A moment bootstrap for the attractive Hubbard model on the sawtooth chain at n = 1

Spin-½ electrons move on an infinite one-dimensional lattice with sites A and B in each cell. Each cell's bonds, with the far end's cell offset in brackets, are of two types:
  α (base): A–A(1), with t = 1
  β (teeth): A–B, B–A(1), with t = 1.4
Coordination numbers are 4 for A, and 2 for B.

  H = −Σ_bonds t T_ij + Σ_sites U d_i,

with T_ij = Σ_σ (c†_iσ c_jσ + h.c.), n_i = n_i↑ + n_i↓ and d_i = n_i↑ n_i↓. Here U = −4. There is n = 1 electron per site, and e is the ground-state energy per site. Which families of operators raise the lower bound on e most?

Bounds on e are rounded outwards (lower ones down, upper ones up). Gaps and percentages come from the rounded bounds.

For any operators O_a, the matrix ⟨O_a† O_b⟩ is positive semidefinite. The expectation values (moments) of a ground state averaged over the symmetries of H obey this. So the least energy of all symmetric moments that do, and that have the given density, is a lower bound, which a sum of squares certifies. Sites are named by position, so B1 is site B of cell 1. The equations of motion
  [c↑(A1), H] = −[c↑(A0) + c↑(A2)] − 1.4 [c↑(B0) + c↑(B1)] − 4 n↓(A1) c↑(A1),
  [c↑(B0), H] = −1.4 [c↑(A0) + c↑(A1)] − 4 n↓(B0) c↑(B0)
suggest which O to try.

Positive density matrices on single bonds, kept throughout, give e ≥ −4.92938. At that optimum the amplitudes g = ⟨c†_i↑ c_j↑⟩ around site A have Σg² = 4 × 0.4835² ≈ 0.935, above Pauli's limit ⟨n↑⟩(1 − ⟨n↑⟩) = 0.500 × 0.500 ≈ 0.250. Operators are taken from windows: those of radius 0 to 3, counted in bonds, around the site A0 hold 1, 5, 9 and 13 sites. Taking as O every c_i and c†_i in the largest window gives −3.79019. That optimum has Σg² = 2 × 0.179² + 2 × 0.289² ≈ 0.231. The site is empty, spin up, spin down or doubly occupied with probabilities 0.525, 0.046, 0.046 and 0.383, for which Cauchy–Schwarz allows 0.046(√0.525 + √0.383)² ≈ 0.083, so no state has these moments. Adding b_iσ = (2n_i,−σ − 1)c_iσ gives −3.27911. With windows of radius 0, 1, 2 and 3 this bound is −4.92938, −3.31433, −3.28034 and −3.27911.

Upper bounds come from trial states. Uncorrelated sites, filled at random so as to minimize just the on-site terms, have energy −2. A Hartree–Fock state with no appreciable local spins and about equal densities on equivalent sites gives e ≤ −3.06033. Matrix-product states of bond dimension 16 and 40 give e ≤ −3.19196 and −3.19206. A gap is the distance from a lower bound to −3.19206, relative to the energy −2 + 3.19206 = 1.19206 gained over the uncorrelated sites.

Each round now tries every remaining family and keeps the best. One-site operators fill the window of radius 2, and the others that of radius 1, which has 6 bonds. Here a pair i, j is a bond; l is two bonds from i; ñ_i = n_i − 1; S is the spin. Adjoints and all spin components are included. The 3-site ρ is the density matrix of the sites A0 B0 A1, B0 A1 B1, A0 A1 B1 and A0 A1 A2. A ground state also has ⟨[H, O]⟩ = 0, which is tried for number-conserving O of low degree whose equation needs no new moments. Each entry is the rise of the rounded lower bound, in percent of the distance 0.08705 from −3.27911 to the upper bound, and 0 stands for anything under 0.05.
family | new moments at first | round 1 | round 2 | round 3 | round 4 | round 5 | round 6
{n_i, n_i², S_i, c†_i c_j} | 104 | 13.7 | 2.1 | 0.4 | 0.7 | 0.4 | 0.3
{c_i c_i, c_i c_j} | 39 | 0 | 0 | 0 | 0 | 0 | 0
ñ_i c_j | 103 | 56.8 | kept | kept | kept | kept | kept
S_i c_j | 115 | 52.0 | 15.7 | kept | kept | kept | kept
c†_i c_j c_j | 105 | 17.5 | 14.4 | 11.6 | kept | kept | kept
S_i S_j | 17 | 0 | 0 | 0 | 0 | 0 | 0
S_i b_j | 115 | 30.6 | 6.9 | 5.4 | 2.1 | 1.8 | 0.8
ñ_i b_j | 103 | 27.7 | 15.1 | 7.1 | 2.7 | kept | kept
c_i c_l | 14 | 0 | 0 | 0 | 0 | 0 | 0
S_i c_l | 107 | 1.5 | 0.3 | 1.7 | 1.7 | 1.1 | 0.9
3-site ρ | 210 | 43.2 | 8.4 | 4.0 | 2.6 | 1.9 | kept
⟨[H, O]⟩ = 0 | 0 | 0 | 0.1 | 0 | 0.6 | 0.3 | 0.3
Once S_i c_j is in, the gain from S_i c_l grows from 0.3% to 1.7%. Once c†_i c_j c_j is in, the gain from ⟨[H, O]⟩ = 0 grows from 0% to 0.6%. Most of what S_i c_j offered in round 1 is also supplied by ñ_i c_j. Most of what 3-site ρ offered in round 1 is also supplied by ñ_i c_j.

In the ladder each row adds to those above it. The last columns are some uncertified means at one optimum. Sums and limits use their unrounded values.
added | moments | largest matrix | seconds for this solve alone | lower bound | gap | d_i on A | d_i on B | T_ij on α | T_ij on β | S_i·S_j on α | Σg² | its Cauchy–Schwarz limit
bonds only | 22 | 4 | <0.1 | −4.92938 | 146% | 0.314 | 0.314 | 1.934 | 1.934 | −0.280 | 0.935 | 0.234
c_i | 37 | 13 | <0.1 | −3.79019 | 50% | 0.383 | 0.525 | 0.716 | 1.155 | −0.043 | 0.231 | 0.083
b_i | 72 | 26 | <0.1 | −3.27911 | 7.3% | 0.275 | 0.478 | 0.584 | 1.058 | −0.069 | 0.183 | 0.196
ñ_i c_j | 175 | 38 | <0.1 | −3.22963 | 3.2% | 0.232 | 0.489 | 0.581 | 1.069 | −0.057 | 0.185 | 0.205
S_i c_j | 309 | 50 | 0.2 | −3.21599 | 2.0% | 0.226 | 0.491 | 0.584 | 1.064 | −0.031 | 0.184 | 0.205
c†_i c_j c_j | 452 | 62 | 0.3 | −3.20591 | 1.2% | 0.218 | 0.491 | 0.582 | 1.069 | −0.031 | 0.185 | 0.207
ñ_i b_j | 617 | 74 | 0.6 | −3.20353 | 0.96% | 0.215 | 0.492 | 0.583 | 1.070 | −0.031 | 0.185 | 0.207
3-site ρ | 681 | 74 | 0.8 | −3.20190 | 0.83% | 0.213 | 0.493 | 0.585 | 1.070 | −0.032 | 0.186 | 0.208
S_i c_l | 805 | 82 | 1 | −3.20113 | 0.76% | 0.212 | 0.494 | 0.583 | 1.070 | −0.031 | 0.186 | 0.208
all the others at once | 1088 | 94 | 2 | −3.19973 | 0.64% | 0.208 | 0.496 | 0.578 | 1.074 | −0.031 | 0.186 | 0.208
A spin with four neighbours has Σ_j S_i·S_j ≥ −1.5. In the row 'c_i', site A holds a spin with probability 0.092, which allows −0.138, yet the sum is −0.225. The later rows respect this to 0.01 at that site.

From the bound −3.20113 after round 6, leaving out c_i costs 0.02672; b_i costs 0.01410; c†_i c_j c_j costs 0.00623; ñ_i c_j costs 0.00469; S_i c_j costs 0.00461; ñ_i b_j costs 0.00156; 3-site ρ costs 0.00145; S_i c_l costs 0.00077.

The gap 0.00767 of the best bound splits among the terms of H by the difference of their uncertified means:
term | coefficient per site | mean in the bound | in the best trial state | part of the gap
d_i on A | −2 | 0.20818 | 0.19559 | 0.0252
d_i on B | −2 | 0.49557 | 0.50223 | −0.0133
T_ij on α bonds | −0.5 | 0.57822 | 0.57094 | 0.0036
T_ij on β bonds | −1.4 | 1.07366 | 1.07926 | −0.0078

Result: −3.19973 ≤ e ≤ −3.19206, a gap of 0.64%. The best mean-field energy found, −3.06033, is too high by 0.13173 to 0.13940.